Two-electron density-matrix bounds for cyclobutenedione (C₄H₂O₂) with C1–C4 at 1.7 Å, (8e, 8o)

The model geometry is planar C2v, with these bond lengths in Å: C1–O1, C4–O2 1.19; C1–C2, C3–C4 1.49; C1–C4 1.55; C2–C3 1.35; C2–H1, C3–H2 1.07. Angles: O1–C1–C2 136°, H1–C2–C1 132°. From there C1–C4 is set to 1.7 Å, with the other exactly given coordinates fixed. H is the Coulomb Hamiltonian of 8 electrons in the 8 natural orbitals of a ¹A₁ CASSCF/6-31G solution, with 17 inner orbitals (9 a₁, 8 b₂) kept full. This finite model is defined by its integrals in double precision, and its lower bounds say nothing about the continuum.

Orbitals (C2v labels; main atomic weights):
1 (a₁): σ(C1–C4); C1/C4 2p 67%, C1/C4 2s 26%
2 (b₁): π(C–O, C–C); C1/C4 2p 41%, C2/C3 2p 35%
3 (a₂): π(C–O); O 2p 65%, C1/C4 2p 34%
4 (b₁): π(C2–C3); C2/C3 2p 57%, O 2p 38%
5 (a₂): π*(C2–C3); C2/C3 2p 56%, C1/C4 2p 23%
6 (b₁): π*(C–O); C1/C4 2p 53%, O 2p 38%
7 (a₂): π*(C–O, C–C); C2/C3 2p 42%, C1/C4 2p 42%
8 (b₂): σ*(C1–C4); C1/C4 2p 55%, C1/C4 2s 34%

The determinant Φ with occupations |22220000⟩ lies at −302.1282 hartree. E is H's lowest singlet eigenvalue, in millihartree (mEh) from there, and −E will be called the correlation energy. How closely does each positivity condition bound E, and what does it forbid?

Energy bounds are rounded outwards (lower ones down, upper ones up). The gaps and percentages that follow come from the printed numbers, and are rounded down where marked ≥.

⟨H⟩ is linear in the one- and two-electron density matrices (the moments), so its minimum under conditions that every state obeys is a lower bound, here certified in interval arithmetic. The minimizing moments are called the optimum. With annihilators a, occupations n = a†a and their total N, ⟨B†B⟩ ≥ 0 for any linear combination B of monomials aa (D), a†a† (Q) or a†a (G). For aaa (T1) or a†aa (T2), the three-electron terms cancel in ⟨B†B + BB†⟩ ≥ 0. The moments are spin-invariant, and obey the sum rules ⟨X(N − 8)⟩ = ⟨XS_z⟩ = 0 for X = 1 or a†a. So the 8 electrons form 10 singlet and 18 triplet pairs, as do the 8 holes. The 334 distinct moments fill blocks of these sizes.
operators | A₁ | A₂ | B₁ | B₂
D, Q, spin 0 | 14 | 6 | 6 | 10
D, Q, spin 1 | 6 | 6 | 6 | 10
G, spin 0 | 20 | 12 | 12 | 20
G, spin 1 | 20 | 12 | 12 | 20
T1, spin 1/2 | 37 | 47 | 47 | 37
T1, spin 3/2 | 15 | 13 | 13 | 15
T2, spin 1/2 | 112 | 144 | 144 | 112
T2, spin 3/2 | 52 | 60 | 60 | 52

H couples Φ by V = 74 mEh to a function with occupations |22202000⟩ that lies Δ = 593 above it, so those two alone reach about Δ/2 − √(V² + Δ²/4) = −9.1. Full CI (480 ¹A₁ functions) gives a state Ψ with the leading weights |22220000⟩ 0.855, |22202000⟩ 0.020, |22111100⟩ 0.019, |21211010⟩ 0.015, |02220002⟩ 0.014, |22020200⟩ 0.011 and occupations 1.961, 1.938, 1.911, 1.884, 0.119, 0.094, 0.054, 0.038. Ψ proves E ≤ −133.810 and is numerically exact, so a lower bound's gap to that is its own slack. Among cheaper upper bounds, CISD (49 functions) gives −121.4, CISDT (153 functions) gives −122.2 and CISDTQ (327 functions) gives −133.34.

In the ladder, Pauli caps each spin orbital at one electron. An eigenvalue is the least value of a condition's mean square over B with coefficients of norm 1, and the last column has those below −10⁻⁵ of the next two conditions, at each optimum.
conditions | E ≥ | gap | gap over −E | seconds | eigenvalues
D | −3000 | 2866.19 | 2142% | 0.06 | Q −2.9, G −12
D+Pauli | −2423 | 2289.19 | 1711% | 0.06 | Q −1.0, G −4.3
DQ | −1023 | 889.19 | 665% | 0.07 | G −3.0, T1 −0.50
DG | −150.61 | 16.80 | 13% | 0.1 | Q −0.033, T1 −0.029
DQG | −146.74 | 12.93 | 9.7% | 0.1 | T1 −0.012, T2 −0.019
DQG+T1 | −137.61 | 3.80 | 2.8% | 0.3 | T2 −0.0037
DQG+T2 | −134.166 | 0.356 | 0.27% | 1.7 | T1 −0.00011
DQG+T1+T2 | −134.152 | 0.342 | 0.26% | 2.0 | –

D alone lets orbital 3 [π(C–O)] hold 3.94 electrons, and Pauli closes 20% of the D gap.

The D+Pauli optimum violates Q, for example on orbital 1 [σ(C1–C4)]. For B = a†₁↑a†₁↓, B†B = (1−n₁↑)(1−n₁↓) = 1 − n₁↑ − n₁↓ + n₁↑n₁↓ has the mean 0.017 in Ψ, but −0.995 in that optimum. In all, Q closes 61% of the D+Pauli gap. Imposing this inequality alone gives E ≥ −2276, or 11% of the gain from Q.

The DQ optimum violates G, for example on orbitals 3 [π(C–O)], 5 [π*(C2–C3)] and 7 [π*(C–O, C–C)]. Take B₁ = a†₃↑a₅↑ and B₂ = a†₃↑a₇↑.
rounded mean of | Ψ | DQ
B₁†B₁ = (1−n₃↑)n₅↑ = n₅↑ − n₃↑n₅↑ | 0.015 | −0.193
B₂†B₂ = (1−n₃↑)n₇↑ = n₇↑ − n₃↑n₇↑ | 0.009 | −0.289
B₁†B₂ = (1 − n₃↑)a†₅↑a₇↑ | 0.009 | −0.740
The last column's −0.289 for B₂ is already impossible, and the cross term makes it worse. For B = B₁ + B₂, ⟨B†B⟩ = −0.193 − 0.289 − 2×0.740 = −1.962, against 0.042 in Ψ. In all, G closes 99% of the DQ gap. Imposing this 2×2 block alone gains next to nothing. All of G on these 3 orbitals gains next to nothing.

The DG optimum violates Q, for example on orbitals 1 [σ(C1–C4)], 6 [π*(C–O)] and 8 [σ*(C1–C4)]. Take B₁ = a†₈↑a†₈↓, B₂ = a†₆↑a†₆↓ and B₃ = a†₁↑a†₁↓.
rounded mean of | Ψ | DG
B₁†B₁ = (1−n₈↑)(1−n₈↓) = 1 − n₈↑ − n₈↓ + n₈↑n₈↓ | 0.978 | 0.974
B₂†B₂ = (1−n₆↑)(1−n₆↓) = 1 − n₆↑ − n₆↓ + n₆↑n₆↓ | 0.931 | 0.927
B₃†B₃ = (1−n₁↑)(1−n₁↓) = 1 − n₁↑ − n₁↓ + n₁↑n₁↓ | 0.017 | 0.020
B₁†B₂ = a₈↓a₈↑a†₆↑a†₆↓ = a†₆↑a†₆↓a₈↓a₈↑ | 0.003 | 0.015
B₁†B₃ = a₈↓a₈↑a†₁↑a†₁↓ = a†₁↑a†₁↓a₈↓a₈↑ | −0.126 | −0.133
B₂†B₃ = a₆↓a₆↑a†₁↑a†₁↓ = a†₁↑a†₁↓a₆↓a₆↑ | −0.017 | −0.098
For B = B₁ + B₂ + 7B₃, the last column gives ⟨B†B⟩ = 0.974 + 0.927 + 49×0.020 + 2×0.015 − 14×0.133 − 14×0.098 = −0.323, against 0.746 in Ψ. In all, Q closes 23% of the DG gap. Imposing this 3×3 block alone gives E ≥ −150.20, or 11% of the gain from Q. All of Q on these 3 orbitals gives E ≥ −150.20, or 11% of that gain.

The DQG optimum violates T1, for example on orbitals 2 [π(C–O, C–C)], 3 [π(C–O)], 4 [π(C2–C3)], 6 [π*(C–O)] and 7 [π*(C–O, C–C)]. Take B₁ = a₆↓a₄↑a₂↑ and B₂ = a₇↓a₄↑a₃↑ (braces are anticommutators).
rounded mean of | Ψ | DQG
{B₁†, B₁} = n₂↑n₄↑n₆↓ + (1−n₂↑)(1−n₄↑)(1−n₆↓) = 1 − n₂↑ − n₄↑ − n₆↓ + n₂↑n₄↑ + n₂↑n₆↓ + n₄↑n₆↓ | 0.0242 | 0.0197
{B₂†, B₂} = n₃↑n₄↑n₇↓ + (1−n₃↑)(1−n₄↑)(1−n₇↓) | 0.0116 | 0.0101
{B₁†, B₂} = [n₄↑ + (1−n₄↑)]a†₂↑a†₆↓a₇↓a₃↑ = a†₂↑a†₆↓a₇↓a₃↑ | 0.0129 | 0.0178
In the last column the cross term's size exceeds the Cauchy–Schwarz limit √(0.0197×0.0101) = 0.0141. For B = B₁ − B₂, ⟨B†B + BB†⟩ = 0.0197 + 0.0101 − 2×0.0178 = −0.0058, against 0.0100 in Ψ. In all, T1 closes 71% of the DQG gap. Imposing this 2×2 block alone gives E ≥ −146.69, or 0.5% of the gain from T1. All of T1 on these 5 orbitals gives E ≥ −146.31, or 4.7% of that gain.

The DQG optimum violates T2, for example on orbitals 1 [σ(C1–C4)], 3 [π(C–O)], 6 [π*(C–O)] and 8 [σ*(C1–C4)]. Take B₁ = a†₃↓a₆↑a₁↑ and B₂ = a†₁↓a₈↑a₁↑.
rounded mean of | Ψ | DQG
{B₁†, B₁} = n₁↑(1−n₃↓)n₆↑ + (1−n₁↑)n₃↓(1−n₆↑) = n₃↓ − n₁↑n₃↓ + n₁↑n₆↑ − n₃↓n₆↑ | 0.0413 | 0.0338
{B₂†, B₂} = n₁↑(1−n₁↓)n₈↑ + (1−n₁↑)n₁↓(1−n₈↑) | 0.0018 | −0.0002
{B₁†, B₂} = −[n₁↑ + (1−n₁↑)]a†₁↓a†₆↑a₈↑a₃↓ = −a†₁↓a†₆↑a₈↑a₃↓ | 0.0073 | 0.0121
The last column's −0.0002 for B₂ is already impossible, and the cross term makes it worse. For B = B₁ − 2B₂, ⟨B†B + BB†⟩ = 0.0338 − 4×0.0002 − 4×0.0121 = −0.0154, against 0.0193 in Ψ. In all, T2 closes 97% of the DQG gap. Imposing this 2×2 block alone gives E ≥ −146.33, or 3.3% of the gain from T2. All of T2 on these 4 orbitals gives E ≥ −145.29, or 12% of that gain.

The DQG+T1 optimum violates T2, for example on orbitals 1 [σ(C1–C4)], 2 [π(C–O, C–C)], 3 [π(C–O)], 5 [π*(C2–C3)], 6 [π*(C–O)] and 8 [σ*(C1–C4)]. Take B₁ = a†₃↓a₆↑a₁↑, B₂ = a†₂↓a₅↑a₁↑ and B₃ = a†₁↓a₈↑a₁↑.
rounded mean of | Ψ | DQG+T1
{B₁†, B₁} = n₁↑(1−n₃↓)n₆↑ + (1−n₁↑)n₃↓(1−n₆↑) = n₃↓ − n₁↑n₃↓ + n₁↑n₆↑ − n₃↓n₆↑ | 0.0413 | 0.0429
{B₂†, B₂} = n₁↑(1−n₂↓)n₅↑ + (1−n₁↑)n₂↓(1−n₅↑) | 0.0280 | 0.0281
{B₃†, B₃} = n₁↑(1−n₁↓)n₈↑ + (1−n₁↑)n₁↓(1−n₈↑) | 0.0018 | 0.0022
{B₁†, B₂} = −[n₁↑ + (1−n₁↑)]a†₂↓a†₆↑a₅↑a₃↓ = −a†₂↓a†₆↑a₅↑a₃↓ | −0.0055 | −0.0027
{B₁†, B₃} = −[n₁↑ + (1−n₁↑)]a†₁↓a†₆↑a₈↑a₃↓ = −a†₁↓a†₆↑a₈↑a₃↓ | 0.0073 | 0.0093
{B₂†, B₃} = −[n₁↑ + (1−n₁↑)]a†₁↓a†₅↑a₈↑a₂↓ = −a†₁↓a†₅↑a₈↑a₂↓ | −0.0031 | −0.0051
For B = B₁ − B₂ − 5B₃, the last column gives ⟨B†B + BB†⟩ = 0.0429 + 0.0281 + 25×0.0022 + 2×0.0027 − 10×0.0093 − 10×0.0051 = −0.0126, against 0.0213 in Ψ. In all, T2 closes 91% of the DQG+T1 gap. Imposing this 3×3 block alone gives E ≥ −137.55, or 1.7% of the gain from T2. All of T2 on these 6 orbitals gives E ≥ −137.52, or 2.6% of that gain.

The optima's moments, here and above, are uncertified. In this selection, n with no arrow counts both spins, and S is an orbital's spin.
rounded mean of | Ψ | DQG+T1+T2 | DQG+T1 | DQG | DQ
n₁ | 1.961 | 1.960 | 1.956 | 1.951 | 1.000
n₂ | 1.938 | 1.938 | 1.938 | 1.936 | 1.000
n₃ | 1.911 | 1.911 | 1.908 | 1.904 | 1.000
n₄ | 1.884 | 1.883 | 1.878 | 1.872 | 1.000
n₅ | 0.119 | 0.120 | 0.127 | 0.125 | 1.000
n₆ | 0.094 | 0.095 | 0.099 | 0.105 | 1.000
n₇ | 0.054 | 0.055 | 0.054 | 0.059 | 1.000
n₈ | 0.038 | 0.039 | 0.041 | 0.049 | 1.000
a†₅↑a†₅↓a₄↓a₄↑ | −0.140 | −0.140 | −0.133 | −0.126 | 0.000
a†₈↑a†₈↓a₁↓a₁↑ | −0.126 | −0.126 | −0.127 | −0.131 | 0.000
a†₆↑a†₆↓a₃↓a₃↑ | −0.106 | −0.106 | −0.101 | −0.098 | 0.000
S₅·S₆ | −0.019 | −0.019 | −0.018 | −0.018 | −0.001
S₃·S₄ | −0.018 | −0.019 | −0.019 | −0.024 | −0.075

So −134.152 ≤ E ≤ −133.810. CISD provably holds at least 121.4/146.74 ≥ 82.7% of the correlation energy by DQG, and 121.4/134.152 ≥ 90.4% by DQG+T1+T2.